Building a superpotential for a sum of inverse powers, one function at a time

In the continuum in three dimensions, H = −∇² + V(r) (ħ = 1, mass ½), with V(r) = −4/r + 0.5/r^(3/2). Bound the lowest level E with ℓ = 0 and with ℓ = 1 by factorizing H. Errors are relative to the binding energy.

Bounds are rounded outwards (lower ones down, upper ones up). Errors come from the printed numbers, unless stated otherwise.

For ℓ = 0 and any φ(r), let A = d/dr − 1/r + φ. On reduced radial functions H = A†A + L, where L = V + φ′ + 2φ/r − φ², so E ≥ inf L (Barta), as A†A ≥ 0. If the solution of Au = 0 has a finite norm and energy, it gives the upper bound ⟨L⟩. Maximizing inf L is a convex problem. Of 27 candidate terms, each step adds the one that does best and can be rounded and proved in interval arithmetic, with near ties going to the shorter formula. A few of the others, picked by rank, are compared with it, using unrounded and uncertified optima. The tables give each step's bounds, L at a few radii, and the time to round and prove the lower bound. Errors are measured from the middle of the node count's interval.

1. Alone, a constant leaves an error of 9.0%. Using 1/(5 + r) instead would make it 2.2 times as large, and using e^(−0.2r) instead would make it 2.4 times as large. With φ = 1.5, L = 0.5/r^(3/2) − 1/r − 2.25 ≥ −2.85, tightest at r ≈ 0.56. Here u = r exp(−1.5r).
2. Adding 1/(0.2 + r) removes 88% of the error. That gain would be 87% as large with r/√(0.25 + r²), 70% with 1/√r and 12% with 1/r^(3/4). With φ = 1.615 − 0.147/(0.2 + r), L = 0.5/r^(3/2) − 0.77/r − 2.608225 − 0.294/(r(0.2 + r)) + 0.47481/(0.2 + r) + 0.125391/(0.2 + r)² ≥ −2.643, tightest at r ≈ 0.35 and 1.6. Here u = r (0.2 + r)^(0.147) exp(−1.615r).
3. Adding r/(0.04 + r²) removes 39% of the error. That gain would be 96% as large with r/√(0.04 + r²), 36% with e^(−5r) and 6.0% with 1/√r. With φ = 1.6197 − 0.23/(0.2 + r) + 0.056r/(0.04 + r²), L = 0.5/r^(3/2) − 0.7606/r − 2.62342809 − 0.46/(r(0.2 + r)) + 0.745062/(0.2 + r) + 0.168/(0.04 + r²) − 0.1814064r/(0.04 + r²) + 0.1771/(0.2 + r)² + 0.02576r/((0.2 + r)(0.04 + r²)) − 0.115136r²/(0.04 + r²)² ≥ −2.632, tightest at r ≈ 0.47 and 5.5.
4. Adding e^(−5r) removes 40% of the error. That gain would be 99.5% as large with r/(0.25 + r²). With φ = 1.614 − 0.2/(0.2 + r) + 0.0363r/(0.04 + r²) − 0.049e^(−5r), φ′ = 5/(1 + 5r)² − 0.9075(1 + 5r)(5r − 1)/(1 + 25r²)² + 0.245e^(−5r) and L ≥ −2.625, tightest at r ≈ 0.13 and 1.9.

A validated node count gives −2.614430 < E < −2.614429.
step | lower | error | upper | error | L(0.1) | L(0.46) | L(0.91) | L(1.6) | L(3) | time
1 | −2.85 | 9.0% | −2.598 | 0.63% | 3.56 | −2.82 | −2.77 | −2.63 | −2.49 | 6 ms
2 | −2.643 | 1.1% | −2.6128 | 0.062% | −1.321 | −2.641 | −2.640 | −2.642 | −2.639 | 30 ms
3 | −2.632 | 0.67% | −2.61410 | 0.013% | −2.592 | −2.631 | −2.623 | −2.625 | −2.630 | 70 ms
4 | −2.625 | 0.40% | −2.61403 | 0.015% | −2.558 | −2.624 | −2.624 | −2.624 | −2.624 | 0.1 s

Refitting without one term multiplies the final unrounded error by 95 (a constant), 6.4 (1/(0.2 + r)), 2.5 (r/(0.04 + r²)) and 1.7 (e^(−5r)). At step 4 the dual optimum (uncertified), the lowest-energy distribution that these terms can't rule out, puts probabilities 0.0284, 0.4258 and 0.5458 at r ≈ 0.1265, 0.5113 and 1.395. Its ⟨r⟩ ≈ 0.983 and ⟨V⟩ ≈ −4.73 compare with the true 1.01 and −4.70.

For ℓ = 1, L = V + φ′ + 4φ/r − φ².

1. Alone, a constant leaves an error of 1.9%. Using 1/(10 + r) instead would make it 5.7 times as large, and using e^(−0.1r) instead would make it 6.8 times as large. With φ = 0.88, L = 0.5/r^(3/2) − 0.48/r − 0.7744 ≥ −0.84, tightest at r ≈ 2.4. Here u = r² exp(−0.88r).
2. Adding r/√(4 + r²) removes 87% of the error. That gain would be 98% as large with 1/(1 + r). With φ = 0.79 + 0.0985r/√(4 + r²), L = 0.5/r^(3/2) − 0.84/r − 0.6241 + 0.4925/√(4 + r²) − 0.15563r/√(4 + r²) − 0.00970225r²/(4 + r²) − 0.0985r²/(4 + r²)^(3/2) ≥ −0.8265, tightest at r ≈ 1.3 and 3.3. Here u = r² exp(−0.79r − 0.0985√(4 + r²)).
3. Adding 1/√r removes 36% of the error. That gain would be 53% as large with 1/(1 + r). With φ = 0.857 + 0.0517r/√(4 + r²) − 0.0489/√r, L = 0.32885/r^(3/2) − 0.57439121/r + 0.0838146/√r − 0.734449 + 0.2585/√(4 + r²) + 0.00505626√r/√(4 + r²) − 0.0886138r/√(4 + r²) − 0.00267289r²/(4 + r²) − 0.0517r²/(4 + r²)^(3/2) ≥ −0.8258, tightest at r ≈ 1.4, 3.5 and ∞.

A validated node count gives −0.8245405 < E < −0.8245404.
step | lower | error | upper | error | L(0.6) | L(1.6) | L(2.7) | L(4.2) | L(7) | time
1 | −0.84 | 1.9% | −0.82393 | 0.074% | −0.499 | −0.827 | −0.839 | −0.831 | −0.816 | 7 ms
2 | −0.8265 | 0.24% | −0.824514 | 0.0032% | −0.7618 | −0.8258 | −0.8262 | −0.8258 | −0.8206 | 30 ms
3 | −0.8258 | 0.15% | −0.824527 | 0.0016% | −0.7780 | −0.8255 | −0.8255 | −0.8256 | −0.8240 | 0.1 s

At step 2 the dual optimum (uncertified), the lowest-energy distribution that these terms can't rule out, puts probabilities 0.265 and 0.735 at r ≈ 1.25 and 3.32. Its ⟨r⟩ ≈ 2.77 and ⟨V⟩ ≈ −1.58 compare with the true 2.87 and −1.57.

These factorizations alone put the excitation energy between 1.788 and 1.801.